Local energies for the quantum dimer model on a graph of ten sites and 18 bonds

The bonds ⟨ij⟩ are 1–2, 1–3, 2–3, 2–4, 3–4, 3–5, 3–6, 4–6, 4–7, 5–6, 5–8, 5–9, 6–7, 6–9, 6–10, 7–10, 8–9, 9–10. The states are the coverings of all sites by disjoint bonds. Each way of re-pairing two dimers has amplitude −t, and adds v to the energy of the covering that allows it. Enclose the lowest eigenvalue E₀ for
  (a) t = 2; v = 5
  (b) t = 1; v = −3

Bounds are rounded outwards (lower ones down, upper ones up). Percentages come from the rounded numbers as printed.

(a) No off-diagonal element is positive, so by Perron–Frobenius some ground state is nonnegative and has every symmetry. The amplitudes are ψ₁ on [1–2 3–4 5–6 7–10 8–9], ψ₂ on [1–2 3–4 5–8 6–7 9–10], ψ₃ on [1–2 3–4 5–8 6–9 7–10], ψ₄ on [1–2 3–5 4–6 7–10 8–9], ψ₅ on [1–2 3–5 4–7 6–10 8–9], ψ₆ on [1–2 3–6 4–7 5–8 9–10], ψ₇ on [1–3 2–4 5–6 7–10 8–9], ψ₈ on [1–3 2–4 5–8 6–7 9–10], ψ₉ on [1–3 2–4 5–8 6–9 7–10]. On the amplitudes, H acts as
  (Hψ)₁ = 15ψ₁ − 2ψ₃ − 2ψ₄ − 2ψ₇
  (Hψ)₂ = 15ψ₂ − 2ψ₃ − 2ψ₆ − 2ψ₈
  (Hψ)₃ = −2ψ₁ − 2ψ₂ + 15ψ₃ − 2ψ₉
  (Hψ)₄ = −2ψ₁ + 10ψ₄ − 2ψ₅
  (Hψ)₅ = −2ψ₄ + 5ψ₅
  (Hψ)₆ = −2ψ₂ + 5ψ₆
  (Hψ)₇ = −2ψ₁ + 10ψ₇ − 2ψ₉
  (Hψ)₈ = −2ψ₂ + 10ψ₈ − 2ψ₉
  (Hψ)₉ = −2ψ₃ − 2ψ₇ − 2ψ₈ + 15ψ₉
The row sums are 9, 9, 9, 6, 3, 3, 6, 6, 9, so E₀ ≥ 3 (Gershgorin).

For any positive ψ, the lowest level is a weighted average of the entry-by-entry ratios Hψ/ψ, as the overlap of ψ with that nonnegative ground state shows. So the least ratio is a lower bound (Barta), while ⟨H⟩ is an upper bound. ψ = (1, 1, 1, 1, 2, 2, 1, 1, 1) gives Hψ = (9, 7, 9, 4, 8, 8, 6, 6, 9), with ratios 9, 7, 9, 4, 4, 4, 6, 6, 9. The least gives E₀ ≥ 4, and ⟨H⟩ = (9 + 7 + 9 + 4 + 16 + 16 + 6 + 6 + 9)/(1 + 1 + 1 + 1 + 4 + 4 + 1 + 1 + 1) = 82/15 ≤ 5.4667.

ψ = (2, 1, 1, 7, 18, 3, 2, 1, 1) gives Hψ = (10, 5, 7, 30, 76, 13, 14, 6, 7), with ratios of about 5, 5, 7, 4.29, 4.22, 4.33, 7, 6, 7. The least gives E₀ ≥ 38/9 ≥ 4.2222, and ⟨H⟩ = (20 + 5 + 7 + 210 + 1368 + 39 + 28 + 6 + 7)/(4 + 1 + 1 + 49 + 324 + 9 + 4 + 1 + 1) = 845/197 ≤ 4.2894.

Hence 4.2222 ≤ E₀ ≤ 4.2894, a gap of 9.5% of the trial energy's depth below the best unsymmetrized configuration (at 5). Numerically (uncertified) E₀ ≈ 4.2494, so the upper bound has 60% of the slack.

(b) Now
  (Hψ)₁ = −9ψ₁ − ψ₃ − ψ₄ − ψ₇
  (Hψ)₂ = −9ψ₂ − ψ₃ − ψ₆ − ψ₈
  (Hψ)₃ = −ψ₁ − ψ₂ − 9ψ₃ − ψ₉
  (Hψ)₄ = −ψ₁ − 6ψ₄ − ψ₅
  (Hψ)₅ = −ψ₄ − 3ψ₅
  (Hψ)₆ = −ψ₂ − 3ψ₆
  (Hψ)₇ = −ψ₁ − 6ψ₇ − ψ₉
  (Hψ)₈ = −ψ₂ − 6ψ₈ − ψ₉
  (Hψ)₉ = −ψ₃ − ψ₇ − ψ₈ − 9ψ₉
The row sums are −12, −12, −12, −8, −4, −4, −8, −8, −12, so E₀ ≥ −12.

ψ = (4, 4, 6, 1, 1, 1, 2, 2, 5) gives Hψ = (−45, −45, −67, −11, −4, −7, −21, −21, −55), with ratios of about −11.25, −11.25, −11.17, −11, −4, −7, −10.5, −10.5, −11. The least gives E₀ ≥ −45/4 = −11.25, and ⟨H⟩ = (−180 − 180 − 402 − 11 − 4 − 7 − 42 − 42 − 275)/(16 + 16 + 36 + 1 + 1 + 1 + 4 + 4 + 25) = −1143/104 ≤ −10.9903.

ψ = (14, 14, 20, 3, 1, 2, 6, 6, 15) gives Hψ = (−155, −154, −223, −33, −6, −20, −65, −65, −167), with ratios of about −11.07, −11, −11.15, −11, −6, −10, −10.83, −10.83, −11.13. The least gives E₀ ≥ −11.15, and ⟨H⟩ = (−2170 − 2156 − 4460 − 99 − 6 − 40 − 390 − 390 − 2505)/(196 + 196 + 400 + 9 + 1 + 4 + 36 + 36 + 225) ≤ −11.0752.

Hence −11.15 ≤ E₀ ≤ −11.0752, a gap of 3.6% of the trial energy's depth below the best unsymmetrized configuration (at −9). Numerically E₀ ≈ −11.0813, so the lower bound has 92% of the slack.